He⁺ in a spherical cavity with a screening cloud and a Robin wall: local-energy bounds

In atomic units, H = −½∇² − 2/r + 0.375 − 0.0078125r² acts in the 3D continuum region r < 4, with ∂ψ/∂r = 0.25ψ at r = 4. The terms after the first two are the potential of a uniform cloud of charge −1 that fills the ball. Bound E, the lowest level with ℓ = 1, from both sides. Levels are counted within that sector.

Bounds are rounded outwards (lower ones down, upper ones up). Gaps come from the printed numbers.

Put r = 4x and write the radial function as r f(x). On 0 < x < 1,
  Hf = [−x f″ − 4f′ − (16 − 12x + 4x³)f]/(32x).
The boundary condition is f′(1) = 0. If f > 0 inside, E lies between the extremes of the local energy e = Hf/f (Barta). For e to stay finite, f needs f′(0) = −4f(0) (the cusp).

For f = a₀ + a₁x + a₂x² that means 4a₀ + a₁ = 0 and a₁ + 2a₂ = 0, so f = 1 − 4x + 2x². It has a zero between 0 and 1/2, since f(1/2) = −1/2, and gives no bound.

Degree 7 allows:
  f = 10 − 40x + 87x² − 124x³ + 123x⁴ − 82x⁵ + 33x⁶ − 6x⁷,
  f′ = −40 + 174x − 372x² + 492x³ − 410x⁴ + 198x⁵ − 42x⁶,
  f″ = 174 − 744x + 1476x² − 1640x³ + 990x⁴ − 252x⁵,
  32x·Hf = −110x + 360x² − 456x³ − 16x⁴ + 658x⁵ − 596x⁶ + 256x⁸ − 132x⁹ + 24x¹⁰,
  e = (−55 + 180x − 228x² − 8x³ + 329x⁴ − 298x⁵ + 128x⁷ − 66x⁸ + 12x⁹)/(160 − 640x + 1392x² − 1984x³ + 1968x⁴ − 1312x⁵ + 528x⁶ − 96x⁷).
Expand both polynomials in x^j(1 − x)^(9 − j):
j | numerator | denominator | ratio
0 | −55 | 160 | −0.3438
1 | −315 | 800 | −0.3938
2 | −768 | 2032 | −0.3780
3 | −1184 | 3280 | −0.3610
4 | −1357 | 3616 | −0.3753
5 | −1083 | 2848 | −0.3803
6 | −582 | 1600 | −0.3638
7 | −218 | 608 | −0.3586
8 | −56 | 144 | −0.3889
9 | −6 | 16 | −0.3750
The denominators are positive, so f has no other zero and e is a weighted mean of the ratios. Rows 1 and 0, rounded outwards, prove −0.3938 ≤ E ≤ −0.3437. Subdivision sharpens that to −0.3780 ≤ E ≤ −0.3437, with e least near x = 0.95.

The next level in the sector is Δ ≈ 0.579 higher. Polynomials fitted to flatten e about a numerical solution's energy, checked exactly, give:
degree | lower | upper | gap/Δ | seconds
4 | −0.75 | −0.06 | 1.2 | 0.008
6 | −0.390 | −0.356 | 0.059 | 0.01
8 | −0.37438 | −0.37359 | 0.0014 | 0.01
10 | −0.3739976 | −0.3739878 | 1.7e-5 | 0.02
13 | −0.37399275330 | −0.37399275265 | 1.1e-9 | 0.03

At E ≈ −0.3740 the eigenfunction's series begins 1 − 4x + 8.80x² − 13.1x³ + 14.9x⁴ − 13.4x⁵, and f/10 begins 1 − 4x + 8.7x² − 12.4x³ + 12.3x⁴ − 8.2x⁵. The printed f of degree 7 has ⟨r⟩ ≈ 3.011, against 3.015 for the eigenfunction (both uncertified). Its bounds are 0.059 Δ apart, while its mean energy is only 8.3e-6 Δ above E (from unrounded values).

The sector's lowest level of H + g/r is concave in g, with slope ⟨1/r⟩. Local-energy bounds put it above −0.33715 at g = 0.1, above −0.41178 at g = −0.1 and below −0.37399 at g = 0. The two chords give 0.3684 ≤ ⟨1/r⟩ ≤ 0.3779.